Binary alloy on the square lattice, with V₁, V₃ and V₄

The infinite square lattice consists of the integer points (x, y), with metric R² = x² + y². Each site has an occupation n = 0 or 1, and H = Σ V nᵢnⱼ, counting each pair once, with couplings labelled by symmetry class. A solute atom has n = 1, and a host atom n = 0.

class | R² | example | pairs per site
1 | 1 | (0,0) to (1,0) | 2
3 | 4 | (0,0) to (2,0) | 2
4 | 5 | (0,0) to (2,1) | 4

Bound the least energy per site E₀ at each concentration θ from 0 to 1/2, for (V₁, V₃, V₄) = (12, 3, −8), (12, 2, −1) and (8, −1, −2).

With spatial averages θ = ⟨n⟩ and P = ⟨nᵢnⱼ⟩, the energy per site is E = 2V₁P₁ + 2V₃P₃ + 4V₄P₄. An inequality that holds in every state of a small cluster can be averaged over all the cluster's symmetry images. That makes it a linear constraint on these moments in any configuration, periodic or not. Below, a, b, c, … are the values on a cluster's sites, in order, and brackets give the classes of their pairs. Coexisting domains of two structures attain the chord between their points (θ, E). Kanamori's method proves a chord to be E₀ by writing E minus the chord as a sum of nonnegative terms.

For (12, 3, −8), E = 24P₁ + 6P₃ − 32P₄. A search of periodic cells suggests these structures, with moments (θ, P₁, P₃, P₄):
I: the pure host; (0, 0, 0, 0); E = 0
II: solute atoms only where x − y ≡ 0 mod 3 (3-site cell); (1/3, 0, 0, 1/6); E = −16/3
III: solute atoms only where 2x + y ≡ 0, 1 mod 4 (4-site cell); (1/2, 1/8, 1/4, 3/8); E = −15/2

On the triangle a (0,0), b (2,0), c (1,2) [ab in class 3; ac, bc in 4], the integer N = a+b−c has ⟨N⟩ = θ and ⟨N²⟩ = 3θ + 2P₃ − 4P₄, so N(N−1) ≥ 0 gives L₁ = θ + P₃ − 2P₄ ≥ 0.
On the 4-site cluster a (−1,−1), b (0,0), c (1,0), d (0,1) [bc, bd in 1; ab, cd in a further class 2, with R² = 2; ac, ad in 4], N = b+c+d−a has ⟨N⟩ = 2θ and ⟨N²⟩ = 4θ + 4P₁ − 4P₄, so N(N−1) ≥ 0 gives L₂ = θ + 2P₁ − 2P₄ ≥ 0.
Chord I–II is exact, as E + 16θ = 6L₁ + 10L₂ + 4P₁ ≥ 0.
On (0,0), (1,0), (2,0) [ab, bc in 1; ac in 3], (a+b+c−1)(a+b+c−2) ≥ 0 gives L₃ = 1 − 3θ + 2P₁ + P₃ ≥ 0.
Chord II–III is exact, as E − (−13θ − 1) = 5L₁ + 11L₂ + L₃ ≥ 0.

The formation energies E + 2θ are −14/3 (II) and −13/2 (III). A linear program at fixed θ also bounds E₀, starting from the range that the one-site moment leaves each term alone (Fréchet's inequalities). The table gives its bound at the θ of II and III as larger clusters are admitted, and the worst gap there, relative to the 7 by which III beats a random arrangement with the same θ, which has E = −1/2.

θ | 1/3 | 1/2 | gap
each term alone (Fréchet) | −32/3 | −16 | 121%
plus L on ≤ 3 sites | −26/3 | −13 | 79%
plus L on ≤ 4 sites | −16/3 | −15/2 | 0

For (12, 2, −1), E = 24P₁ + 4P₃ − 4P₄. The candidates are:
I: θ = 0, E = 0
II: θ = 1/3, E = −2/3
IV: solute atoms only where x + y ≡ 0 mod 2 (2-site √2×√2 cell); (1/2, 0, 1/2, 0); E = 2

Chord I–II is exact, as E + 2θ = 2L₁ + 24P₁ + 2P₃ ≥ 0.
On a (0,0), b (1,0), c (2,0), d (0,1), e (1,1), add these lines, whose means follow the arrows:
  d − (a + b + e) → −2θ
  2bc + ab + ad + be + de → 6P₁
  −2cd → −2P₄
  ae − bd → 0, in class 2
Over 2⁵ states the least sum is −1, so L₄ = 1 − 2θ + 6P₁ − 2P₄ ≥ 0.
Chord II–IV is exact, as E − (16θ − 6) = 4L₃ + 2L₄ + 4P₁ ≥ 0.
The formation energies E − 24θ are −26/3 (II) and −10 (IV). At θ = 1/2 the linear program's bound, with Fréchet's inequalities always kept, drops from 2 to 0 without L₃ and 1 without L₄. No other single L matters there.

For (8, −1, −2), E = 16P₁ − 2P₃ − 8P₄. The candidates are:
I: θ = 0, E = 0
V: solute atoms only where 2x + y ≡ 0 mod 4 (4-site cell); (1/4, 0, 1/8, 1/8); E = −5/4
III: θ = 1/2, E = −3/2

On (0,0), (2,0), (0,1) [ac in 1; ab in 3; bc in 4], (a−b+c)(a−b+c−1) ≥ 0 gives L₅ = θ + P₁ − P₃ − P₄ ≥ 0.
Chord I–V is exact, as E + 5θ = 3L₂ + 2L₅ + 8P₁ ≥ 0.
On a (0,0), b (1,0), c (0,1), d (1,1), e (2,1), f (1,2), g (2,2), add:
  a + g − 2d → 0
  4(ab + ac + eg + fg) + 3(bd + cd + de + df) → 28P₁
  −2(bf + ce) → −4P₃
  −3(ae + af + bg + cg) → −12P₄
  3(bc + ef) − (ad + dg) − 2(be + cf) → 0, in class 2
Over 2⁷ states the least sum is −2, so L₆ = 1 + 14P₁ − 2P₃ − 6P₄ ≥ 0.
Chord V–III is exact, as E − (−θ − 1) = L₂ + L₆ ≥ 0.
The formation energies E − 6θ are −11/4 (V) and −9/2 (III).

The searches whose results were kept took 0.1 s, with candidate clusters and inequalities already listed.